Random isotopes in a harmonic ruby lattice: the zero-point energy

Atoms of mass 1 on the infinite ruby lattice (the 3.4.6.4 tiling) have one displacement x each. A site has 2 hexagon bonds and 2 triangle bonds. A bond costs ½K(x_i − x_j)², with K = 4 (hexagon) and 1 (triangle), and each site has a tether 8x². Independently, with probability 2/3, each atom has its mass multiplied by 4.
Bound the quantum ground-state energy per atom, e, with ħ = 1.

Bounds and ranges, including those in percent, are rounded outwards (lower ends down, upper ends up). Gaps and other percentages come from the printed bounds.

Let ξ = 1 or 1/4 be the factor on an atom's inverse mass, so that ξ_k = ⟨ξᵏ⟩ = 1/2, 3/8, 11/32, 43/128. With D the force-constant matrix in mass-weighted coordinates, e = ½ tr √D per atom. This is 2.533030 to 2.533031 if every ξ = 1, and 1.266515 to 1.266516 if every ξ = 1/4. It is jointly concave in the ξ's and, as a trace norm, jointly convex in their square roots. By Jensen's inequality, the uniform crystal with ξ = 1/2 gives e ≤ 1.792, and that with ξ = 4/9 = ⟨√ξ⟩² gives e ≥ 1.688. The latter is also the energy of two pure domains, up to rounding.

At most μ₀ = 1 mode per atom can have ω > 0. The moments μ_k = tr Dᵏ per atom are sums over closed walks on the atoms. Staying has the weight 26/m, and stepping along a bond −K/m. Using one atom j times brings a factor ξ_j:
μ₁ = 26ξ₁ = 13
μ₂ = 676ξ₂ + 34ξ₁² = 262
μ₃ = 17576ξ₃ + 2652ξ₁ξ₂ − 2ξ₁³ = 26155/4
μ₄ = 456976ξ₄ + 91936ξ₁ξ₃ + 46482ξ₂² + 1076ξ₁²ξ₂ + 64ξ₁⁴ = 5630665/32

Now 2e sums ω over the modes, and μ_k sums ω²ᵏ. By Hölder's inequality, e ≤ ½√(μ₀μ₁) ≤ 1.8028 and e ≥ ½√(μ₁³/μ₂) ≥ 1.4478. Polynomials that are nonnegative for ω ≥ 0 and have no odd power beyond ω, summed over the modes, do better:
(ω − 3)²(ω − 5)²(ω² + 16ω + 79) = ω⁶ − 83ω⁴ + 3811ω² − 15360ω + 17775 ≥ 0, so 30720e ≤ 17775μ₀ + 3811μ₁ − 83μ₂ + μ₃, or e ≤ 1.6964.
ω(ω − 3)²(ω − 5)²(79ω³ + 1264ω² + 7201ω + 15360) = 79ω⁸ − 5597ω⁶ + 145549ω⁴ − 2066175ω² + 3456000ω ≥ 0, so 6912000e ≥ 2066175μ₁ − 145549μ₂ + 5597μ₃ − 79μ₄, or e ≥ 1.6526.

Such polynomials with n double roots need the moments up to μ_2n, and the best roots are Gauss nodes. The moments are exact, from an expansion in the fluctuations of ξ with the listed number of terms.
n | μ_2n/μ_(2n−1) | terms | e ≥ | e ≤ | gap/upper bound | seconds from n − 1 to n
2 | 26.9 | 334 | 1.6657 | 1.6923 | 1.6% | 0.002
3 | 28.2 | 1845 | 1.6857 | 1.6899 | 0.25% | 0.004
4 | 28.8 | 9387 | 1.68827 | 1.68938 | 0.066% | 0.02
5 | 29.4 | 44967 | 1.689212 | 1.689310 | 0.0058% | 0.08
6 | 29.9 | 210955 | 1.689279 | 1.689306 | 0.0016% | 0.3
7 | 30.3 | 973767 | 1.689298 | 1.689305 | 0.00041% | 2
In all, 1.689298 ≤ e ≤ 1.689305.

The random mixture lies 0.036% to 0.037% above two pure domains, so zero-point motion strictly favours demixing. At other probabilities, with n = 6:
probability | μ₁ | μ₂ | e ≥ | e ≤ | excess over domains
0.1 | 24.05 | 641.71625 | 2.406622 | 2.406631 | 0.010% to 0.011%
0.25 | 21.125 | 540.01 | 2.216909 | 2.216925 | 0.022% to 0.024%
0.5 | 16.25 | 372.40625 | 1.900451 | 1.900470 | 0.035% to 0.037%
0.75 | 11.375 | 207.20 | 1.583635 | 1.583667 | 0.030% to 0.034%
0.9 | 8.45 | 109.21625 | 1.393398 | 1.393417 | 0.016% to 0.018%